Ground-state energy in 10 dimensions of jellium with the logarithmic repulsion −ln r

Identical classical particles lie in 10 dimensions at mean density 1, with the pair energy v(r) = −ln r. A uniform neutralizing background removes the k = 0 Fourier component. Bound e₀, the infimum of the energy per particle e over all periodic configurations, with any cell and any number of particles in it.

Bounds are rounded outwards (lower ones down, upper ones up). Gaps come from the printed bounds, and shares of the slack are rounded so that they add up.

The potential is a mixture of Gaussians, v = ∫ exp(−τr²) dμ with dμ = dτ/(2τ), up to a constant. Each is positive and has a positive transform, so it contributes at least the larger of 0 and [(π/τ)⁵ − 1]/2, before the background is subtracted. So split v at τ = π into the narrow part s = ½E₁(πr²) and the wide part w, with ŵ(k) = ∫₀^π (π/τ)⁵ exp(−π²k²/τ) dμ. Poisson summation gives
e = b + ½ Σ n s(r) + ½ Σ m ŵ(k),
where n is the mean number of partners at distance r, m ≥ 0 is the Bragg intensity at |k| > 0 (1 for each reciprocal vector of a lattice), and transforms use exp(−2πik·x). Both sums are nonnegative, as in Onsager's argument, so e₀ ≥ b = [−ŝ(0) − w(0)]/2 ≈ (−0.1 − 0.860973)/2, which rounds down to −0.480487.

Crystals, with both sums taken over all shells and their tails bounded:
crystal | first two r (n) | ½ Σ n s | first two k (m) | ½ Σ m ŵ | e, at most
D₁₀⁺ | 1.414 (180), 1.581 (512) | 0.01767 | 1.414 (180), 1.581 (512) | 0.03901 | −0.42380
D₁₀* | 1.072 (20), 1.516 (180) | 0.03810 | 1.32 (180), 1.866 (3380) | 0.08196 | −0.36042
A₁₀* | 1.075 (22), 1.442 (110) | 0.04165 | 1.254 (110), 1.774 (1980) | 0.10473 | −0.33410
D₁₀ | 1.32 (180), 1.866 (3380) | 0.03115 | 1.072 (20), 1.516 (180) | 0.15297 | −0.29636
A₁₀ | 1.254 (110), 1.774 (1980) | 0.03613 | 1.075 (22), 1.442 (110) | 0.16545 | −0.27890
ℤ¹⁰ | 1 (20), 1.414 (180) | 0.06836 | 1 (20), 1.414 (180) | 0.34123 | −0.07089

The sums can't both be small. For any radial Schwartz function g, Σ n g(r) − Σ m ĝ(k) = ĝ(0) − g(0), so g ≤ s and ĝ ≥ −ŵ give Cohn and Kumar's bound e₀ ≥ b + [ĝ(0) − g(0)]/2. One shell, the same in r and k, satisfies this identity for every cubic in x = πr² times e⁻ˣ if 2x² − 21x + 42 = 0 and n = m = eˣ/((2/5)x − 1). The larger root is x = 7.812, so r = 1.5769 and n = 1162. A cubic can thus gain at most (1162/2)(2.323×10⁻⁵ + 4.576×10⁻⁵), which rounds up to 0.0401. With x = πr² and y = πk², the transform takes x, x², x³ times e⁻ˣ to 5 − y, 30 − 12y + y², 210 − 126y + 21y² − y³ times e⁻ʸ. So
g = (−0.0794 − 0.00515x + 0.00882x² − 0.000759x³) e⁻ˣ has
ĝ = (6×10⁻⁵ − 0.005056y − 0.007119y² + 0.000759y³) e⁻ʸ.
Interval arithmetic proves both inequalities for this pair, which gains 0.03973: e₀ ≥ −0.441.

Optimized polynomials, verified in the same way. Gaps are relative to the unit coupling. The shells (uncertified) are the first with a weight over 0.001 in the relaxed optimum, the cheapest n, m ≥ 0 that obey Poisson's formula to that degree. No configuration need have them.
degree | r (n) | k (m) | lower bound | gap | seconds
3 | 1.577 (1162) | 1.577 (1162) | −0.4404 | 1.7% | 0.1
7 | 1.521 (723), 2.153 (1.64×10⁴) | 1.521 (723), 2.152 (1.64×10⁴) | −0.43266 | 0.89% | 0.1
11 | 1.509 (649), 2.086 (10338) | 1.509 (649), 2.086 (10338) | −0.43098 | 0.72% | 0.1
19 | 1.505 (626), 2.062 (8640) | 1.505 (626), 2.062 (8640) | −0.43045 | 0.67% | 0.2
31 | 1.504 (624), 2.06 (8465) | 1.505 (624), 2.06 (8465) | −0.43040 | 0.66% | 0.3
So −0.43040 ≤ e₀ ≤ −0.42380.

On the D₁₀⁺ crystal, the slack n (s − g)/2 or m (ŵ + ĝ)/2 of the last g is shared as 25.4% at r = 1.414, 11.9% at r = 1.581, 1.9% at r = 2, 39.5% at k = 1.414, 15.8% at k = 1.581, 2.1% at k = 2 and 3.4% farther out.